Conserved strings in an Ising model with transverse fields on some sites on a star with five arms

Each site has a spin ½ with Pauli matrices X, Y, Z, and a string is a product of these. Find the lowest eigenvalue E₀, and the next, of
  (a) H = Z₁Z₂ + Z₁Z₃ + Z₁Z₄ + Z₁Z₅ + Z₁Z₆ − X₃ − 2X₅
  (b) H = 2Z₁Z₂ + 3Z₁Z₃ + 2Z₁Z₄ + 3Z₁Z₅ + 3Z₁Z₆ − X₃
  (c) H = −2Z₁Z₂ − 2Z₁Z₃ − 2Z₁Z₄ − 2Z₁Z₅ − 2Z₁Z₆ − 4X₂ − X₄

Lower bounds are rounded down.

(a) A sum Σ aP of mutually anticommuting strings squares to Σ a², so it is at least −√(Σ a²). Splitting the terms into such groups,
  −X₃ + Z₁Z₃ ≥ −√(1 + 1) = −√2
  −2X₅ + Z₁Z₅ ≥ −√(4 + 1) = −√5
  Z₁Z₂ + Z₁Z₄ + Z₁Z₆ ≥ −3 (term by term)
and E₀ ≥ −3 − √2 − √5 ≥ −6.6503.

The independent strings q₁ = Z₁Z₂, q₂ = Z₁Z₄ and q₃ = Z₁Z₆ commute with each other and with every term, so each can be set to ±1. Since Z₁Z₂ = q₁, Z₁Z₄ = q₂, Z₁Z₆ = q₃,
  H = q₁ + q₂ + q₃ + Z₁Z₃ − X₃ + Z₁Z₅ − 2X₅.
Here Z₁Z₃ and X₃ anticommute, and Z₁Z₅ and X₅ anticommute, while the two groups commute. In a sector both groups and their product are traceless, so each gives a square root with either sign.

Each row is a sector. Its lowest level is the constant, if any, minus the length of each vector of coefficients.
q₁ q₂ q₃ | constant | coefficients of Z₁Z₃, X₃ | coefficients of Z₁Z₅, X₅ | lowest level
+ + + | 3 | (1, −1) | (1, −2) | 3 − √2 − √5 ≈ −0.650
+ + − | 1 | (1, −1) | (1, −2) | 1 − √2 − √5 ≈ −2.650
+ − + | 1 | (1, −1) | (1, −2) | 1 − √2 − √5 ≈ −2.650
+ − − | −1 | (1, −1) | (1, −2) | −1 − √2 − √5 ≈ −4.650
− + + | 1 | (1, −1) | (1, −2) | 1 − √2 − √5 ≈ −2.650
− + − | −1 | (1, −1) | (1, −2) | −1 − √2 − √5 ≈ −4.650
− − + | −1 | (1, −1) | (1, −2) | −1 − √2 − √5 ≈ −4.650
− − − | −3 | (1, −1) | (1, −2) | −3 − √2 − √5 ≈ −6.650

Each choice of the q's and of the roots' signs holds two states. So E₀ = −3 − √2 − √5 ≈ −6.6503, with two states. The next level is −1 − √2 − √5, and the gap is 2. The first bound was already exact.

(b) Grouping the terms,
  −X₃ + 3Z₁Z₃ ≥ −√(1 + 9) = −√10
  2Z₁Z₂ + 2Z₁Z₄ + 3Z₁Z₅ + 3Z₁Z₆ ≥ −10 (term by term)
and E₀ ≥ −10 − √10 ≥ −13.1623.

The independent strings q₁ = Z₁Z₂, q₂ = Z₁Z₄, q₃ = Z₁Z₅ and q₄ = Z₁Z₆ commute with each other and with every term, so each can be set to ±1. Since Z₁Z₂ = q₁, Z₁Z₄ = q₂, Z₁Z₅ = q₃, Z₁Z₆ = q₄,
  H = 2q₁ + 2q₂ + 3q₃ + 3q₄ + 3Z₁Z₃ − X₃.
Here Z₁Z₃ and X₃ anticommute. In a sector their sum is traceless, and gives a square root with either sign.

q₁ q₂ q₃ q₄ | constant | coefficients of Z₁Z₃, X₃ | lowest level
+ + + + | 10 | (3, −1) | 10 − √10 ≈ 6.838
+ + + − | 4 | (3, −1) | 4 − √10 ≈ 0.838
+ + − + | 4 | (3, −1) | 4 − √10 ≈ 0.838
+ + − − | −2 | (3, −1) | −2 − √10 ≈ −5.162
+ − + + | 6 | (3, −1) | 6 − √10 ≈ 2.838
+ − + − | 0 | (3, −1) | −√10 ≈ −3.162
+ − − + | 0 | (3, −1) | −√10 ≈ −3.162
+ − − − | −6 | (3, −1) | −6 − √10 ≈ −9.162
− + + + | 6 | (3, −1) | 6 − √10 ≈ 2.838
− + + − | 0 | (3, −1) | −√10 ≈ −3.162
− + − + | 0 | (3, −1) | −√10 ≈ −3.162
− + − − | −6 | (3, −1) | −6 − √10 ≈ −9.162
− − + + | 2 | (3, −1) | 2 − √10 ≈ −1.162
− − + − | −4 | (3, −1) | −4 − √10 ≈ −7.162
− − − + | −4 | (3, −1) | −4 − √10 ≈ −7.162
− − − − | −10 | (3, −1) | −10 − √10 ≈ −13.162

Each choice of the q's and of the roots' signs holds two states. So E₀ = −10 − √10 ≈ −13.1623, with two states. The next level is −6 − √10, and the gap is 4. The first bound was already exact.

(c) Grouping the terms,
  −4X₂ − 2Z₁Z₂ ≥ −√(16 + 4) = −2√5
  −X₄ − 2Z₁Z₄ ≥ −√(1 + 4) = −√5
  −2Z₁Z₃ − 2Z₁Z₅ − 2Z₁Z₆ ≥ −6 (term by term)
and E₀ ≥ −6 − 3√5 ≥ −12.7083.

The independent strings q₁ = Z₁Z₃, q₂ = Z₁Z₅ and q₃ = Z₁Z₆ commute with each other and with every term, so each can be set to ±1. Since Z₁Z₃ = q₁, Z₁Z₅ = q₂, Z₁Z₆ = q₃,
  H = −2q₁ − 2q₂ − 2q₃ − 2Z₁Z₂ − 4X₂ − 2Z₁Z₄ − X₄.
Here Z₁Z₂ and X₂ anticommute, and Z₁Z₄ and X₄ anticommute, while the two groups commute. In a sector both groups and their product are traceless, so each gives a square root with either sign.

q₁ q₂ q₃ | constant | coefficients of Z₁Z₂, X₂ | coefficients of Z₁Z₄, X₄ | lowest level
+ + + | −6 | (−2, −4) | (−2, −1) | −6 − 3√5 ≈ −12.708
+ + − | −2 | (−2, −4) | (−2, −1) | −2 − 3√5 ≈ −8.708
+ − + | −2 | (−2, −4) | (−2, −1) | −2 − 3√5 ≈ −8.708
+ − − | 2 | (−2, −4) | (−2, −1) | 2 − 3√5 ≈ −4.708
− + + | −2 | (−2, −4) | (−2, −1) | −2 − 3√5 ≈ −8.708
− + − | 2 | (−2, −4) | (−2, −1) | 2 − 3√5 ≈ −4.708
− − + | 2 | (−2, −4) | (−2, −1) | 2 − 3√5 ≈ −4.708
− − − | 6 | (−2, −4) | (−2, −1) | 6 − 3√5 ≈ −0.708

Each choice of the q's and of the roots' signs holds two states. So E₀ = −6 − 3√5 ≈ −12.7082, with two states. The next level is −2 − 3√5, and the gap is 4. The first bound was already exact.